4 bosons with Coulomb and harmonic forces in 3D

In the 3D continuum (ħ = 1), 4 bosons have H = Σ pᵢ²/2 + Σ (−1/rᵢⱼ + rᵢⱼ²/10), with 6 pairs. Bound the lowest energy E at zero total momentum.

Final and intermediate bounds are rounded outwards (lower ones down, upper ones up), with their coefficients rounded in the safe direction. Gaps come from the printed numbers.

1. Hall and Post's identity. At zero total momentum Σ pᵢ² = Σ (pᵢ − pⱼ)²/4, so H is 1/2 of a sum over pairs of h = −∇² − 2/r + r²/5.

2. A Coulomb envelope. Positive powers of r are convex in 1/r, so they lie above their tangents, and −∇² − g/r ≥ −g²/(2ℓ + 2)² at angular momentum ℓ.
Touching at r = 0.9, h ≥ −∇² + 0.486 − 2.2916/r ≥ 0.486 − 2.2916²/4 ≥ −0.8269.
So E ≥ 3(−0.8269) ≥ −2.481.

3. Local energies. If φu > 0 and Q = r(h − ε)(φu)/φ ≥ 0, then h ≥ ε at that angular momentum, by Barta's inequality. The polynomial u is the series solution of Q = 0, cut off and rounded down.
ε = −0.68, φ = exp(−1.1r − 0.11r²): Q = −ru″ − (2 − 2.2r − 0.44r²)u′ + (0.2 + 0.13r − 0.484r² + 0.1516r³)u.
Then u = 1 + 0.1r gives Q ≥ 0.37r − 0.427r² + 0.103r³ + 0.0151r⁴ ≥ r(r − 1.55)²(0.1498 + 0.0151r), term by term.
ε = −0.612, φ = exp(−1.4r − 0.11r²): Q = −ru″ − (2 − 2.8r − 0.44r²)u′ + (0.8 − 0.688r − 0.616r² + 0.1516r³)u.
Then u = 1 + 0.4r + 0.125r² gives Q ≥ 0.002r + 0.0848r² − 0.0708r³ − 0.01636r⁴ + 0.01895r⁵ ≥ r²(r − 1.45)²(0.03859 + 0.01895r), term by term.
ε = −0.601, φ = exp(−1.6r − 0.11r²): Q = −ru″ − (2 − 3.2r − 0.44r²)u′ + (1.2 − 1.299r − 0.704r² + 0.1516r³)u.
Then u = 1 + 0.6r + 0.2235r² + 0.03993r³ gives Q ≥ 0.00004r² + 0.066797r³ − 0.065546r⁴ + 0.0057718r⁵ + 0.0060533r⁶ ≥ r³(r − 1.61)²(0.02526 + 0.0060533r), term by term.
The first polynomial gives E ≥ 3(−0.68) = −2.04, and the last E ≥ 3(−0.601) = −1.803.

4. A trial state. With all 4 in exp(−r²/2), the relative motion has the oscillator energy 9/2, half of it kinetic, and Σ⟨1/rᵢⱼ⟩ = 6·√(2/π) ≥ 4.7873 and Σ⟨rᵢⱼ²⟩ = 6·3 = 18.

5. The upper bound. Stretching that state by t gives ⟨H⟩ ≤ 9/(4t²) − 4.7873/t + 1.8t². At t = 0.73, E ≤ −1.376.

Result: −1.803 ≤ E ≤ −1.376. Relative to the trial state's kinetic energy, (9/4)/0.73² ≈ 4.22, the gaps are 26.2% (Coulomb envelope), 15.7% (first polynomial) and 10.1% (last polynomial). The pair's numerical solution, which guided each ε, would give −1.777 (uncertified).

Second case. 4 bosons have H = Σ pᵢ²/2 + Σ (−1/rᵢⱼ + rᵢⱼ²/2), with 6 pairs.

1. Hall and Post's identity. At zero total momentum Σ pᵢ² = Σ (pᵢ − pⱼ)²/4, so H is 1/2 of a sum over pairs of h = −∇² − 2/r + r².

2. A Coulomb envelope.
Touching at r = 0.7, h ≥ −∇² + 1.47 − 2.686/r ≥ 1.47 − 2.686²/4 ≥ −0.3337.
So E ≥ 3(−0.3337) ≥ −1.002.

3. Local energies.
ε = 0.21, φ = exp(−1.3r − 0.25r²): Q = −ru″ − (2 − 2.6r − r²)u′ + (0.6 − 0.4r − 1.3r² + 0.75r³)u.
Then u = 1 + 0.3r gives Q ≥ 0.56r − 1.12r² + 0.36r³ + 0.225r⁴ ≥ r(r − 0.861)²(0.7474 + 0.225r), term by term.
ε = 0.29, φ = exp(−1.8r − 0.25r²): Q = −ru″ − (2 − 3.6r − r²)u′ + (1.6 − 2.03r − 1.8r² + 0.75r³)u.
Then u = 1 + 0.8r + 0.355r² gives Q ≥ 0.5r² − 0.7007r³ − 0.039r⁴ + 0.2662r⁵ ≥ r²(r − 0.99)²(0.488 + 0.2662r), term by term.
ε = 0.32, φ = exp(−2.1r − 0.25r²): Q = −ru″ − (2 − 4.2r − r²)u′ + (2.2 − 3.23r − 2.1r² + 0.75r³)u.
Then u = 1 + 1.1r + 0.635r² + 0.181r³ gives Q ≥ 0.006r² + 0.3377r³ − 0.5502r⁴ + 0.09615r⁵ + 0.1357r⁶ ≥ r³(r − 0.96)²(0.356 + 0.1357r), term by term.
ε = 0.351, φ = exp(−1.7r − 0.4r²): Q = −ru″ − (2 − 3.4r − 1.6r²)u′ + (1.4 − 0.841r − 2.72r² + 0.36r³)u.
Then u = 1 + 0.7r + 0.4198r² + 0.1044r³ + 0.03286r⁴ gives Q ≥ 0.0002r + 0.00086r² + 0.0001482r³ + 0.016363r⁴ + 0.049828r⁵ − 0.051796r⁶ + 0.011829r⁷ ≥ r⁴(r − 2.312)²(0.0029012 + 0.011829r), term by term.
The first polynomial gives E ≥ 3·0.21 = 0.63, and the last E ≥ 3·0.351 = 1.053.

4. A trial state. As in the last case.

5. The upper bound. Stretching that state by t gives ⟨H⟩ ≤ 9/(4t²) − 4.7873/t + 9t². At t = 0.56, E ≤ 1.449.

Result: 1.053 ≤ E ≤ 1.449. Relative to the trial state's kinetic energy, (9/4)/0.56² ≈ 7.17, the gaps are 34.2% (Coulomb envelope), 11.4% (first polynomial) and 5.5% (last polynomial). The pair's numerical solution would give 1.078 (uncertified).